One electron on the bare nuclei of C₄H₅F₃O (SMILES O=CCCC(F)(F)F)

The 13 nuclei of C₄H₅F₃O are fixed by this idealized Z-matrix, in bohr and degrees:
O1
C2 O1 2.3
C3 C2 2.85 O1 124
C4 C3 2.9 C2 113 O1 15
C5 C4 2.85 C3 112 C2 80
F6 C5 2.55 C4 113 C3 −60
F7 C5 2.55 C4 111 C3 180
F8 C5 2.55 C4 110 C3 60
H9 C2 2.1 O1 121 C3 −175
H10 C3 2.05 C2 107 O1 −105
H11 C3 2.05 C2 108 O1 140
H12 C4 2.05 C3 111 C2 −45
H13 C4 2.05 C3 109 C2 −160
One nonrelativistic electron in ℝ³ has H = −½Δ − Σ Zᵢ/rᵢ in atomic units. We enclose the deepest levels of this ion, C₄H₅F₃O⁶³⁺.

Bounds are rounded outwards (lower ones down, upper ones up). Percentages come from the printed numbers.

Near a nucleus Z, the other 12 attract by Φ + U₁ + U₂ + …, where the multipole Uₗ has the angular mean square (Mₗrˡ)²/(2l+1), so M₁ is the field. Its 1s level should be near e = −Z²/2 − Φ. Distances are shown rounded, but all sums use them unrounded.
O1: Φ = 6/2.3 + 6/4.55 + 6/5.36 + 6/6.42 + 9/5.49 + 9/8.21 + 9/8.15 + 1/3.83 + 1/5.64 + 1/5.99 + 1/4.84 + 1/7.25 ≈ 10.771, so e ≈ −42.771. The fields, 1.1 from C2, 0.30 from F6, 0.29 from C3, 0.21 from C4 and 8 more, combine to M₁ = 2.03; M₂ = 0.515 and M₃ = 0.213.
F6: Φ = 8/5.49 + 6/5.65 + 6/5.55 + 6/4.51 + 6/2.55 + 9/4.10 + 9/4.11 + 1/7.21 + 1/7.52 + 1/5.84 + 1/5.14 + 1/6.21 ≈ 12.471, so e ≈ −52.971. The fields, 0.92 from C5, 0.54 from F7, 0.53 from F8, 0.30 from C4 and 8 more, combine to M₁ = 2.22; M₂ = 0.484 and M₃ = 0.152.
F7: Φ = 8/8.21 + 6/8.34 + 6/7.02 + 6/4.45 + 6/2.55 + 9/4.10 + 9/4.14 + 1/10.2 + 1/8.47 + 1/7.51 + 1/4.94 + 1/4.92 ≈ 11.378, so e ≈ −51.878. The fields, 0.92 from C5, 0.54 from F6, 0.53 from F8, 0.30 from C4 and 8 more, combine to M₁ = 2.39; M₂ = 0.548 and M₃ = 0.152.
F8: Φ = 8/8.15 + 6/7.21 + 6/5.45 + 6/4.43 + 6/2.55 + 9/4.11 + 9/4.14 + 1/8.49 + 1/7.06 + 1/4.76 + 1/6.20 + 1/4.90 ≈ 11.824, so e ≈ −52.324. The fields, 0.92 from C5, 0.53 from F6, 0.53 from F7, 0.31 from C4 and 8 more, combine to M₁ = 2.37; M₂ = 0.516 and M₃ = 0.146.

Cutting space into disjoint balls and their exterior, with Neumann conditions, lowers every level. For a nucleus alone in a ball of radius d, the slopes of hydrogen's regular s and p solutions at Zd give floors, in units of Z²: F (d = 1) has its first two levels above −0.501×81 and −0.149×81; O (d = 0.7) has its first two levels above −0.503×64 and −0.181×64; C (d = 0.7) has no level under −0.522×36; H (d = 0.5) has no level under −3.056. In C5's ball the others attract by at most Σ Z/(distance − 0.7) ≈ 8/5.72 + 6/5.41 + 6/4.07 + 6/2.15 + 3×9/1.85 + 1/7.13 + 1/5.77 + 1/4.37 + 1/3.37 + 1/3.30, which rounds up to 22.6. The exterior's potential is harmonic, so it is lowest on some ball's surface. For each ball, here are that attraction, the floors under its first two levels, and the floor under the potential on its surface.
ball | others | first | second | surface
O1 | 13.1 | −45.3 | −24.7 | −24.6
C2 | 16.5 | −35.3 | – | −25.1
C3 | 16.7 | −35.5 | – | −25.3
C4 | 18.2 | −37.0 | – | −26.8
C5 | 22.6 | −41.4 | – | −31.2
F6 | 16.8 | −57.4 | −28.9 | −25.8
F7 | 15.3 | −55.9 | −27.4 | −24.3
F8 | 15.9 | −56.5 | −28.0 | −24.9
H12 (the worst H) | 16.9 | −20.0 | – | −18.9
So at most 4 levels lie under ρ = −41.4, set by C5's first level, and the ground energy is at least −57.4, against −2048 for the united atom. The balls tried give no ρ a full hartree above the 1s levels of C, so those aren't enclosed.

With that count, Temple's lower bound lies about σ²/(−41.4 − e) under the energy of a trial function with variance σ². A plain 1s has σ² ≈ M₁²/Z² + 9M₂²/2Z⁴ + 45M₃²/Z⁶. The factor 1 + Σ Uₗ(1/(lZ²) + r/((l+1)Z)), over l ≤ L, cancels those multipoles and gains about 9M₁²/4Z⁴ + 15M₂²/2Z⁶ + 525M₃²/8Z⁸.
O1: σ² ≈ 2.03²/64 + 0.515²/910 + 0.213²/5825 ≈ 0.065, and with every remainder bounded it is at most 0.065, costing 0.065/1.37 = 0.047. Polarizing gains 0.0023 + 7.6×10⁻⁶ + 1.8×10⁻⁷, and leaves σ² ≤ 0.00046, 5.1×10⁻⁵, 4.0×10⁻⁵ for L = 1, 2, 3.
F6: σ² ≈ 2.22²/81 + 0.484²/1458 + 0.152²/11810 ≈ 0.061, and with every remainder bounded it is at most 0.062, costing 0.062/11.6 = 0.0053. Polarizing gains 0.0017 + 3.3×10⁻⁶ + 3.5×10⁻⁸, and leaves σ² ≤ 0.00026, 2.5×10⁻⁵, 2.2×10⁻⁵ for L = 1, 2, 3.
F7: σ² ≈ 2.39²/81 + 0.548²/1458 + 0.152²/11810 ≈ 0.071, and with every remainder bounded it is at most 0.071, costing 0.071/10.5 = 0.0068. Polarizing gains 0.0020 + 4.2×10⁻⁶ + 3.5×10⁻⁸, and leaves σ² ≤ 0.00034, 3.2×10⁻⁵, 2.9×10⁻⁵ for L = 1, 2, 3.
F8: σ² ≈ 2.37²/81 + 0.516²/1458 + 0.146²/11810 ≈ 0.070, and with every remainder bounded it is at most 0.070, costing 0.070/10.9 = 0.0064. Polarizing gains 0.0019 + 3.8×10⁻⁶ + 3.2×10⁻⁸, and leaves σ² ≤ 0.00031, 3.1×10⁻⁵, 2.8×10⁻⁵ for L = 1, 2, 3.

Lehmann's method treats the 4 functions together: if (H−λ)(H−ρ) is negative on the span of m of them, m levels lie between λ and ρ. Terms between sites are bounded by Cauchy–Schwarz. This and Ritz's upper bounds take 0.5 s of interval arithmetic. The table has each level's enclosure without polarization, its widths before rounding as L grows, and the best enclosure.
level | near | L=0 | widths at L=1, 2, 3 | best | width/Φ
1 | F6 | [−52.9766, −52.9712] | 2×10⁻⁵, 2×10⁻⁶, 2×10⁻⁶ | [−52.972917, −52.972915] | 2×10⁻⁵%
2 | F8 | [−52.3305, −52.3240] | 3×10⁻⁵, 2×10⁻⁶, 2×10⁻⁶ | [−52.325996, −52.325993] | 3×10⁻⁵%
3 | F7 | [−51.8844, −51.8775] | 3×10⁻⁵, 3×10⁻⁶, 2×10⁻⁶ | [−51.879546, −51.879542] | 4×10⁻⁵%
4 | O1 | [−42.819, −42.771] | 0.0003, 3×10⁻⁵, 3×10⁻⁵ | [−42.77341, −42.77338] | 0.0003%

The F levels spread over at least 1.09, from F6 up to F7. To more digits O1's e is in [−42.7711087, −42.7711086], so level 4 lies between 0.00227 and 0.00231 below it. The balls' −57.4 was 8.4% too low.